18 + 12 unequal charges on the sphere S² with the long-range repulsion −r

30 classical particles lie on the unit sphere in ℝ³: 18 of kind A with charge q = 1 and 12 of kind B with charge q = 2. A pair at chord distance r has the energy qq′ times −r. Enclose the lowest total energy E₀.

Bounds are rounded outwards (lower ones down, upper ones up). Unless stated otherwise, gaps come from the printed bounds, and shares of the gap are rounded so that they add up.

With t = x·y = 1 − r²/2, two unit charges have f(t) = −(2 − 2t)^(1/2). The zonal polynomials of S² are P₁ = t, P₂ = (3t² − 1)/2, P₃ = (5t³ − 3t)/2, P₄ = (35t⁴ − 30t² + 3)/8, … By the addition theorem, Σ_ij z_i z_j P_k(t_ij) ≥ 0 for any weights z.

First take z = q. Then any h = Σ c_k P_k ≤ f with c₁, c₂, … ≥ 0 gives E₀ ≥ [1764c₀ − 66h(1)]/2, as Σq = 42 and Σq² = 66. That is the Delsarte–Yudin problem for M = 294/11 ≈ 26.727 equal particles. If their low multipoles vanished, a particle's partners would have Σ t^j = M⟨t^j⟩ − 1, with the uniform average ⟨t^j⟩, that is −1, 7.9091, −1, 4.3455, −1, 2.8182, … The best h of degree m touches f at the nodes t of their Gauss or Radau rule, with weights w, and proves 33 Σ w f. The table skips some m, and uses the unrounded t and w.
m | t (w) | f(t) | lower bound
1 | −0.039 (25.73) | −1.441 | −1223.8
2 | −1 (6.4), 0.279 (19.33) | −2.000, −1.200 | −1188.1
3 | −0.597 (12.74), 0.509 (12.98) | −1.787, −0.9908 | −1176.17
4 | −1 (2.81), −0.327 (13), 0.611 (9.92) | −2.000, −1.629, −0.8816 | −1172.92
5 | −0.789 (6.94), −0.063 (11.19), 0.683 (7.59) | −1.892, −1.458, −0.7964 | −1171.481
8 | −1 (0.68), −0.809 (4.35), −0.365 (7.26), 0.219 (7.85), 0.738 (5.59) | −2.000, −1.902, −1.652, −1.250, −0.7234 | −1170.850

A single h touches f at the same t for all pairs, whatever their charges. Instead give pairs of the kinds a and b their own h_ab = c_ab + Σ G_k[a, b] P_k ≤ f. If the matrices G_k are positive semidefinite, each multipole term T_k = ½ Σ_ij q_i q_j G_k[a_i, a_j] P_k(t_ij) is nonnegative, and E is a constant plus Σ_pairs qq′(f − h_ab) + Σ T_k. A certificate of degree 4, checked in interval arithmetic, is
h_AA = −1.34191 + 0.7829 P₁ + 0.1646 P₂ + 0.0597 P₃ + 0.0199 P₄
h_AB = −1.34231 + 0.7795 P₁ + 0.1603 P₂ + 0.0548 P₃ + 0.0163 P₄
h_BB = −1.34296 + 0.7762 P₁ + 0.1562 P₂ + 0.0505 P₃ + 0.0134 P₄
The G_k pass an exact positivity test, with determinants 6.7×10⁻⁵, 1.4×10⁻⁵, 1.2×10⁻⁵, 9.7×10⁻⁷. The constant is qq′c_ab for each pair, less ½q² Σ_k G_k[a, a] for each particle:
E₀ ≥ 153 × (−1.34191) + 432 × (−1.34231) + 264 × (−1.34296) − 9 × 1.0271 − 24 × 0.9963 = −1172.88669.

Semidefinite programs give the best certificates. The middle columns are the dual optimum's nearest shell with at least 0.05 partners, as t (partners), and are uncertified.
degree | A around A | A around B | B around B | lower bound | seconds
1 | −0.009 (17) | −0.035 (18) | −0.062 (11) | −1223.8 | 0.07
2 | 0.32 (13.37) | 0.284 (13.05) | 0.247 (8.52) | −1188.1 | 0.1
4 | 0.667 (7.92) | 0.615 (5.76) | 0.563 (5) | −1172.84 | 0.2
6 | 0.787 (5.84) | 0.718 (2.75) | 0.651 (4.15) | −1170.908 | 0.3
9 | 0.832 (4.36) | 0.749 (1.97) | 0.659 (4.2) | −1170.6531 | 0.5
15 | 0.834 (4.77) | 0.751 (1.19) | 0.669 (4.52) | −1170.6350 | 0.8
24 | 0.835 (4.74) | 0.751 (1.2) | 0.669 (4.51) | −1170.6344 | 1.6

The best of 800 numerical descents (point group C1) has its nearest pairs in these ranges (up to four in a row).
pairs | t (partners) | energy of all such pairs
A around A | 0.87 to 0.82 (2.89), 0.73 to 0.68 (0.22), 0.57 to 0.36 (3), 0.22 to 0.16 (1.44) | −208.0741
A around B | 0.79 to 0.7 (3.25), 0.44 to 0.2 (4.17), 0.1 to −0.99 (10.58) | −590.2119
B around B | 0.69 to 0.62 (3), 0.22 to 0.09 (1.83), 0.02 to 0.004 (0.33), −0.12 to −0.17 (1.5) | −372.3226
So −1170.6344 ≤ E₀ ≤ −1170.6086. Relative to the correlation energy (the 38.61 saved over random positions), the gap is 0.63% with a single h of degree 8, and with matrices 138% at degree 1, 45% at 2, 5.8% at 4, 0.78% at 6, 0.12% at 9, 0.068% at 15 and 0.067% at 24.

From unrounded values, the last gap comes from f − h on AA pairs (29%), f − h on AB pairs (14%), f − h on BB pairs (7%), T₆ (7%) and other terms, each no larger (43% in all). In the degree-24 certificate, the top eigenvectors of G₁, G₂, …, times the charges, weight a B 1.99, 1.93, 1.82, 1.63, 1.37, 1.02 times as much as an A, against the charge ratio 2.